Chiral Rabi model with a Stark term: lowest level of a sector

A doublet (σz = ±1, σ₊ = σ₋† = |↑⟩⟨↓|) couples to untruncated oscillators a and b. In units of a's quantum,
H = a†a + b†b + 0.25σz − 0.1σz a†a + (aσ₊ + a†σ₋) + (b†σ₊ + bσ₋).
Enclose the lowest energy E among the states that H connects to |0,0,↑⟩ (no quanta in a, none in b).

Bounds are rounded outwards (lower ones down, upper ones up). Gaps, misses and percentage errors come from the printed numbers.

bσ₋ annihilates |0,0,↑⟩, and a†σ₋ and b†σ₊ alternately generate |0,0,↑⟩, |1,0,↓⟩, |1,1,↑⟩, |2,1,↓⟩, |2,2,↑⟩, …. In this chain d(n) = ⟨n|H|n⟩ and β(n) = ⟨n−1|H|n⟩², counting sites from 0.
|j,j,↑⟩: d(2j) = j + j + 0.25 − 0.1j = 1.9j + 0.25, β(2j) = j.
|j+1,j,↓⟩: d(2j+1) = (j+1) + j − 0.25 + 0.1(j+1) = 2.1j + 0.85, β(2j+1) = j+1.
Thus d = 0.25, 0.85, 2.15, 2.95, 4.05, 5.05, 5.95, 7.15, … and β = 0, 1, 1, 2, 2, 3, 3, 4, ….

For any weight q > 0, a link can lower the energy by at most qψ(n)² + (β/q)ψ(n−1)², by a completed square. So H ≥ diag R, with R(n) = d(n) − q(n) − β(n+1)/q(n+1) and q(0) = 0. The weights q(2j) = 1.6j and q(2j+1) = j+1 give
R(2j) = 1.9j + 0.25 − 1.6j − 1 = 0.3j − 0.75,
R(2j+1) = 2.1j + 0.85 − (j+1) − 0.625 = 1.1j − 0.775.
So R = −0.75, −0.775, −0.45, 0.325, −0.15, … and E ≥ R(1) = −0.775.

Now keep sites 0 to 5 exact. For the tail, q(2j) = 1.25j and q(2j+1) = 1.25(j+1) give
R(2j) = 1.9j + 0.25 − 1.25j − 0.8 = 0.65j − 0.55,
R(2j+1) = 2.1j + 0.85 − 1.25(j+1) − 0.8 = 0.85j − 1.2.
Beyond site 5, R(n) ≥ R(7) = 1.35 ≥ x = −0.682, so there the pivots of H − x, eliminated inwards by p(n) = d(n) − x − β(n+1)/p(n+1), are at least q(n). From q(6) = 3.75, rounding down:
p(5): 5.732 − 3/3.75 → 4.932
p(4): 4.732 − 3/4.932 → 4.123
p(3): 3.632 − 2/4.123 → 3.146
p(2): 2.832 − 2/3.146 → 2.196
p(1): 1.532 − 1/2.196 → 1.076
p(0): 0.932 − 1/1.076 → 0.002
All are positive, so E ≥ −0.682. The state ψ = (50, −47, 21, −9, 3, −1) has Σψ² = 5241 and Σdψ² = 625 + 1877.65 + 948.15 + 238.95 + 36.45 + 5.05 = 3731.25, and the links subtract 2(2350√1 + 987√1 + 189√2 + 27√2 + 3√3) ≥ 7295.3, so ⟨H⟩ ≤ (3731.25 − 7295.3)/5241 ≤ −0.68.

The coupling lowers the level by S = d(0) − E ≈ 0.930. Each row is a separate certificate, whose pivots keep more digits than the worked ones.
last site kept | lower (pivots) | upper (chain cut there) | gap/S | time
1 | −0.86 | −0.49 | 0.40 | 3 ms
2 | −0.696 | −0.636 | 0.065 | 3 ms
3 | −0.687 | −0.673 | 0.015 | 3 ms
5 | −0.68044 | −0.68026 | 1.9e-4 | 3 ms
6 | −0.680370 | −0.680355 | 1.6e-5 | 3 ms
8 | −0.680364761 | −0.680364696 | 7.0e-8 | 4 ms

The bound −0.775 misses by 10% of S, of which 64% is ⟨R⟩ − R(1) and 36% the dropped squares. Uncertified, ⟨a†a⟩ ≈ 0.540, ⟨b†b⟩ ≈ 0.108 and ⟨σz⟩ ≈ 0.135.

Second-order perturbation theory about site 0 gives 0.25 − 1/0.6 ≈ −1.417, which is too low by 79% of S. Fourth order adds (1/0.6²)(1/0.6 − 1/1.9) ≈ 3.168, and the sum, 1.751, is too high by 261% of S.

With the couplings scaled by λ, new round weights, and the miss and S taken from each row's upper bound:
λ | bound from the least R | E | its miss/S
0.25 | 0.15000 | [0.15563, 0.15564] | 6.0%
0.5 | −0.1500 | [−0.0654, −0.0653] | 27%
1.5 | −1.850 | [−1.459, −1.458] | 23%
2 | −2.950 | [−2.412, −2.411] | 20%
3 | −6.28 | [−4.96, −4.95] | 26%